Order of two Bloch levels at Γ in a base-centred orthorhombic lattice with space group Aea2

A particle in the infinite continuum has H = −∇² + V, with

V = −4 C₁ − 1.5 C₂ + 2.5 C₃
C₁ = cos x cos y cos z
C₂ = sin 2z
C₃ = sin 2x sin y sin z

The coordinates are the phases bᵢ·r of the conventional cell's reciprocal basis, so ∇² = ∂x² + 0.75∂y² + 1.25∂z², with energies in units of ħ²b₁²/2m. Reciprocal vectors G = (h, j, l) have integer entries with j + l even, and |G|² = h² + 0.75j² + 1.25l².

At Bloch vector k = (0, 0, 0), sector A is even under (x, y, z) → (−x + π, y + π, z), and odd under (x + π, −y + π, z). Sector B is even under (−x, −y, z), and odd under (−x + π, y + π, z). Bound their lowest levels, E_A and E_B, and Δ = E_B − E_A.

Bounds are rounded outwards (lower ones down, upper ones up). Percentages and bounds on Δ come from the printed numbers.

Term by term V ≥ −(4×1 + 1.5×1 + 2.5×1) = −8, and subdividing the cell proves V ≥ v = −4.78.

Sector A has symmetrized waves of kinetic energy 1, 3, 3, …, of which twelve are needed.

function | kinetic energy t | mean square
f₁ = sin x | 1 | 1/2
f₂ = cos x sin y sin z | 3 | 1/8
f₃ = cos x sin y cos z | 3 | 1/8
f₄ = sin 2x cos y sin z | 6 | 1/8
f₅ = sin 2x cos y cos z | 6 | 1/8
f₆ = sin x sin 2z | 6 | 1/4
f₇ = cos 3x sin y sin z | 11 | 1/8
f₈ = cos 3x sin y cos z | 11 | 1/8
f₉ = cos x sin y cos 3z | 13 | 1/8
f₁₀ = sin 2x cos y sin 3z | 16 | 1/8
f₁₁ = cos 3x sin y cos 3z | 21 | 1/8
f₁₂ = sin x cos 4z | 21 | 1/4

C₁f₁ = (1/2) f₅
C₂f₁ = f₆
C₃f₁ = (1/2) f₂ − (1/2) f₇
Vf₁ = 1.25 f₂ − 2 f₅ − 1.5 f₆ − 1.25 f₇
C₁f₆ = (1/4) f₄ + (1/4) f₁₀
C₂f₆ = (1/2) f₁ − (1/2) f₁₂
C₃f₆ = (1/4) f₃ − (1/4) f₈ − (1/4) f₉ + (1/4) f₁₁
Vf₆ = −0.75 f₁ + 0.625 f₃ − f₄ − 0.625 f₈ − 0.625 f₉ − f₁₀ + 0.625 f₁₁ + 0.75 f₁₂

So f₁ has energy θ = 1, and squared couplings (after normalization) w₂ = 1.25²/4 = 0.390625, w₅ = 2²/4 = 1, w₆ = 1.5²/2 = 1.125 and w₇ = 1.25²/4 = 0.390625. Orthogonal to f₁ and f₆, H ≥ t + v ≥ 3 − 4.78 = −1.78. So E = −1.95 is a lower bound if the Schur complement of H − E on f₁ and f₆ is nonnegative. Each other function lowers that by at most the product of its couplings over t + v − E, which leaves 1/2 × [[a, b], [b, c]], with
a = 2.95 − 0.390625/0.17 − 1/3.17 − 0.390625/8.17 ≥ 0.288
c = 3.975 − (25/256)/0.17 − 0.25/3.17 − (25/256)/8.17 − (25/256)/10.17 − 0.25/13.17 − (97/256)/18.17 ≥ 3.26
b = −0.75
As a > 0 and ac ≥ b², E_A ≥ −1.95. From above, f₁ + u f₆ has energy (1 − 1.5 u + 3 u²)/(1 + 0.5 u²), and u = 0.29 gives E_A ≤ 0.79.

Sector B starts at t = 1, 2, 2, …, of which twelve are needed.

function | t | mean square
g₁ = cos x | 1 | 1/2
g₂ = cos y cos z | 2 | 1/4
g₃ = cos y sin z | 2 | 1/4
g₄ = sin x sin y sin z | 3 | 1/8
g₅ = cos x cos 2y | 4 | 1/4
g₆ = cos 2x cos y cos z | 6 | 1/8
g₇ = cos x cos 2z | 6 | 1/4
g₈ = cos x sin 2z | 6 | 1/4
g₉ = cos x cos 2y cos 2z | 9 | 1/8
g₁₀ = sin 3x sin y sin z | 11 | 1/8
g₁₁ = sin 2x sin 2y sin 2z | 12 | 1/8
g₁₂ = cos y sin 3z | 12 | 1/4

C₁g₁ = (1/2) g₂ + (1/2) g₆
C₂g₁ = g₈
C₃g₁ = (1/2) g₄ + (1/2) g₁₀
Vg₁ = −2 g₂ + 1.25 g₄ − 2 g₆ − 1.5 g₈ + 1.25 g₁₀
C₁g₂ = (1/4) g₁ + (1/4) g₅ + (1/4) g₇ + (1/4) g₉
C₂g₂ = (1/2) g₃ + (1/2) g₁₂
C₃g₂ = (1/4) g₁₁
Vg₂ = −g₁ − 0.75 g₃ − g₅ − g₇ − g₉ + 0.625 g₁₁ − 0.75 g₁₂

Here θ = 1, and w₂ = 2²/2 = 2, w₄ = 1.25²/4 = 0.390625, w₆ = 2²/4 = 1, w₈ = 1.5²/2 = 1.125 and w₁₀ = 1.25²/4 = 0.390625. Keeping g₁ and g₂, with E = −2.95 below 2 − 4.78:
a = 3.95 − 0.390625/1.17 − 2.125/4.17 − 0.390625/9.17 ≥ 3.063
c = 2.475 − 0.28125/0.17 − 0.5/2.17 − 0.5/4.17 − 0.25/7.17 − (97/256)/10.17 ≥ 0.398
b = −1
As a > 0 and ac ≥ b², E_B ≥ −2.95. From above, g₁ + u g₂ has energy (1 − 2 u + u²)/(1 + 0.5 u²), and u = 1 gives E_B ≤ 0.00.

So far −3.74 ≤ Δ ≤ 1.95, which leaves the order open. Now let P project on a sector's n functions of least kinetic energy, listed above or not. Ritz's upper bound ignores the rest. Schur's lower bound keeps the couplings to them, but lowers V to −4.78 among them. Aronszajn's lowers W = V + 4.78 ≥ 0 to WP(PWP)⁻¹PW, and also bounds the second level, which Temple's inequality needs.

sector | n | Ritz (upper) | Schur | Aronszajn | Temple | (upper − best lower)/splitting | time
A | 1 | 1.00 | −1.96 | −1.85 | no bound | 282% | 4 ms
A | 4 | 0.80 | −0.86 | −0.80 | no bound | 158% | 5 ms
A | 9 | 0.42 | 0.21 | 0.25 | −0.85 | 17% | 5 ms
A | 25 | 0.342 | 0.310 | 0.313 | 0.055 | 2.9% | 8 ms
A | 57 | 0.32123 | 0.32019 | 0.32023 | 0.30228 | 0.099% | 13 ms
A | 127 | 0.320400 | 0.320388 | 0.320388 | 0.320032 | 0.0012% | 38 ms
B | 1 | 1.00 | −3.34 | −2.89 | no bound | 385% | 4 ms
B | 3 | −0.09 | −2.05 | −1.88 | no bound | 177% | 4 ms
B | 10 | −0.57 | −0.77 | −0.74 | −1.24 | 17% | 5 ms
B | 27 | −0.679 | −0.696 | −0.694 | −0.772 | 1.5% | 6 ms
B | 61 | −0.69012 | −0.69114 | −0.69109 | −0.70071 | 0.096% | 14 ms
B | 141 | −0.6909593 | −0.6909637 | −0.6909636 | −0.6910442 | 0.00043% | 46 ms

Hence −1.0113636 ≤ Δ ≤ −1.0113473, and B is lower. Among all the levels at this k (uncertified), E_A is band 3 and E_B is band 2.

First-order perturbation theory gives Δ = 0, missing the splitting. Second order gives 1 − 0.390625/2 − 2.125/5 − 0.390625/10 ≈ 0.341 for A, which is provably too high, by about 2.0% of |Δ|. For B it gives 1 − 2/1 − 0.390625/2 − 2.125/5 − 0.390625/10 ≈ −1.659, which is provably too low, by about 96% of |Δ|.

Against E_B ≈ −0.6910, at n = 10 the Ritz value, −0.5793, is 0.1117 too high and the Schur bound, −0.7638, is 0.0728 too low. The omitted part of the state has mean kinetic energy 10 and mean potential −1.2 (uncertified), where the bound assumes −4.78. Giving every omitted function the least of their kinetic energies, 7, makes the Schur bound −0.9724, which multiplies its error by 3.9. Using the floor −8 instead makes the Schur bound −1.3211, which multiplies its error by 8.7.